Two qubits with YY coupling, and two modes with transverse coupling

With Pauli matrices X, Y, Z and untruncated oscillators a and b, in units of a's quantum,
H = 0.5(Z₁ + Z₂) + 0.25Y₁Y₂ + a†a + 1.5b†b + (0.4X₁ + 0.2X₂)(a + a†) + 0.6(X₁ + X₂)(b + b†).
Bound the ground energy E from below, by sums of squares and by constraints on the ground state's moments.

Bounds are rounded outwards (lower ones down, upper ones up). Gaps and percentages come from the printed numbers, unless stated otherwise.

H is real and commutes with Z₁Z₂(−1)^(a†a + b†b). A Ritz state with up to 12 quanta gives E ≤ −1.6717883, which is S ≈ 0.641 below the uncoupled level at −1.031. Dropping the squares A†A with A = 0.4X₁ + 0.2X₂ + a and 1.5A†A with A = 0.4(X₁ + X₂) + b leaves −0.68 + 0.5(Z₁ + Z₂) − 0.64X₁X₂ + 0.25Y₁Y₂, so E ≥ −2.0187, a gap of 0.54 S.

Any other squares A†A may be dropped too, if what remains acts on the qubits alone. Letting A combine a, a†, b, b† and qubit operators of the same symmetry gives −1.7381, closing 81% of that gap. Further terms in A, the best pair first, with the runners-up in brackets:
Z₁Z₂b and Z₁Z₂b†: −1.7050, 90% closed (in their place, the pair with Y₁Y₂b would reach about −1.7080 and that with X₁X₂b −1.7121).
Z₁Z₂a and Z₁Z₂a†: −1.6959, 93% closed (in their place, the pair with Z₁a would reach about −1.6973 and that with Y₁Y₂a −1.6987).
Z₁b and Z₁b†: −1.6918, 94% closed (in their place, the pair with Z₂b would reach about −1.6918 and that with X₁X₂b −1.6925).
iY₁X₂b and iY₁X₂b†: −1.6802, 98% closed (in their place, the pair with Y₁Y₂a would reach about −1.6867 and that with Z₁a −1.6879).
Y₁Y₂b and Y₁Y₂b†: −1.6784, 98% closed (in their place, the pair with X₁X₂b would reach about −1.6784 and that with iX₁Y₂a −1.6790).

Pruned and rounded, such a certificate is H = R + Σ Qᵢⱼvᵢ†vⱼ, with Q positive semidefinite and given by its lower triangle:
v = (X₁, iY₁, X₂, iY₂, X₁Z₂, iY₁Z₂, a, a†, b, b†),
Q = [0.793; −0.284, 0.109; 0.155, −0.018, 0.363; −0.33, 0.124, −0.046, 0.183; 0.244, −0.107, −0.087, −0.155, 0.183; 0.107, −0.04, 0.001, −0.039, 0.034, 0.019; 0.262, −0.056, 0.224, −0.064, −0.069, 0.021, 0.965; 0.138, −0.056, −0.024, −0.064, 0.069, 0.021, 0, 0.035; 0.387, −0.085, 0.623, −0.105, −0.106, 0.031, −0.049, −0.01, 1.424; 0.213, −0.085, −0.023, −0.105, 0.106, 0.031, 0.01, 0.049, 0, 0.076].
Expanding reproduces H's terms with oscillators, for example:
X₁a: 0.262 + 0.138 = 0.4
X₂a: 0.224 − 0.024 = 0.2
X₁b: 0.387 + 0.213 = 0.6
X₂b: 0.623 − 0.023 = 0.6
a†a: 0.965 + 0.035 = 1
b†b: 1.424 + 0.076 = 1.5
iY₁a: 0.056 − 0.056 = 0
iY₂a: 0.064 − 0.064 = 0
iY₁b: 0.085 − 0.085 = 0
iY₂b: 0.105 − 0.105 = 0
What remains is R = −1.761, so E ≥ −1.761. This short version closes 74% of the first gap.

Allowing every A that is linear in the oscillators is the same as minimizing ⟨H⟩ over moments of degree 2 with all ⟨A†A⟩ ≥ 0, and gives −1.671871. An eigenstate also has ⟨[H, O]⟩ = 0, which that optimum violates. Of the most violated cases, these four gain most, with shares from unrounded bounds:
[H, Z₁X₂b] = −0.6Z₁ − 0.6iY₁X₂ − 1.5Z₁X₂b + iZ₁Y₂b − 0.8i(Y₁X₂ab + Y₁X₂a†b) − 1.2i(Y₁X₂b² + Y₁X₂b†b) has the mean 0.0040. Imposed alone, it closes 4.5% of what is left.
[H, X₁Z₂b] = −0.6Z₂ − 0.6iX₁Y₂ − 1.5X₁Z₂b + iY₁Z₂b − 0.4i(X₁Y₂ab + X₁Y₂a†b) − 1.2i(X₁Y₂b² + X₁Y₂b†b) has the mean −0.0026. Imposed alone, it closes 2.2% of what is left.
[H, X₁X₂ab] = −0.6(X₁a + X₂a) − 0.2X₁b − 0.4X₂b − 2.5X₁X₂ab + i(X₁Y₂ab + Y₁X₂ab) has the mean −0.0028. Imposed alone, it closes 2.0% of what is left.
[H, iY₁b] = −0.6Z₁ − 0.6iY₁X₂ + X₁b − 1.5iY₁b − 0.8(Z₁ab + Z₁a†b) − 1.2(Z₁b² + Z₁b†b) has the mean −0.0039. Imposed alone, it closes 1.6% of what is left.
A ground state has ⟨O†[H, O]⟩ ≥ 0 as well, since O cannot lower its energy. The cases that limit the fourth moments are
O = a²: ⟨0.8X₁a†²a + 0.4X₂a†²a + 2a†²a²⟩ ≤ 0.
O = ab: ⟨0.6(X₁a†b†a + X₂a†b†a) + 0.4X₁a†b†b + 0.2X₂a†b†b + 2.5a†b†ab⟩ ≤ 0.
O = b²: ⟨1.2(X₁b†²b + X₂b†²b) + 3b†²b²⟩ ≤ 0.

In the table O runs over the products whose commutator fits the degree, and ⟨Oᵢ†[H, Oⱼ]⟩ is a positive matrix. A row keeps the bound from a subset of its constraints if that came out higher.
constraints | moments | lower bound | gap/S | time
degree 2: squares | 65 | −1.671871 | 1.3e-4 | 20 ms
and [H, O] | 65 | −1.671837 | 7.6e-5 | 30 ms
and O†[H, O] | 65 | −1.671836 | 7.4e-5 | 70 ms
degree 4: squares alone | 291 | −1.671871 | 1.3e-4 | 0.2 s
and O†[H, O] for O = a², ab, b² | 291 | −1.6717910 | 4.2e-6 | 0.2 s
and [H, O] | 291 | −1.6717895 | 1.9e-6 | 0.3 s
and O†[H, O] | 291 | −1.6717895* | 1.9e-6 | 1 s
*Proved, but the solver was too inaccurate to tell whether these constraints give more.
Squares of degree 4 alone gain nothing, as their quartic terms cannot cancel. The solver's residuals are bounded with the ground state's ‖aᵏψ‖ ≤ 0.6ᵏ and ‖bᵏψ‖ ≤ 0.8ᵏ, which follow from taking those powers for O. Maximizing ⟨H⟩ under the last row's constraints gives E ≤ −1.6717863 with no trial state.

With ⟨H⟩ held below the Ritz bound, the sixth row encloses these moments of the equal mixture of ground states:
moment | first row's optimum (uncertified) | proved
⟨Z₁⟩ | −0.546 | [−0.5454, −0.5452]
⟨Z₂⟩ | −0.589 | [−0.5893, −0.5891]
⟨Y₁Y₂⟩ | −0.213 | [−0.2142, −0.2140]
⟨X₁a⟩ | −0.401 | [−0.4018, −0.4017]
⟨X₂a⟩ | −0.372 | [−0.3723, −0.3721]
⟨X₁b⟩ | −0.556 | [−0.5569, −0.5567]
⟨X₂b⟩ | −0.550 | [−0.5499, −0.5498]
⟨a²⟩ | 0.235 | [0.2351, 0.2352]
⟨a†a⟩ | 0.187 | [0.1869, 0.1871]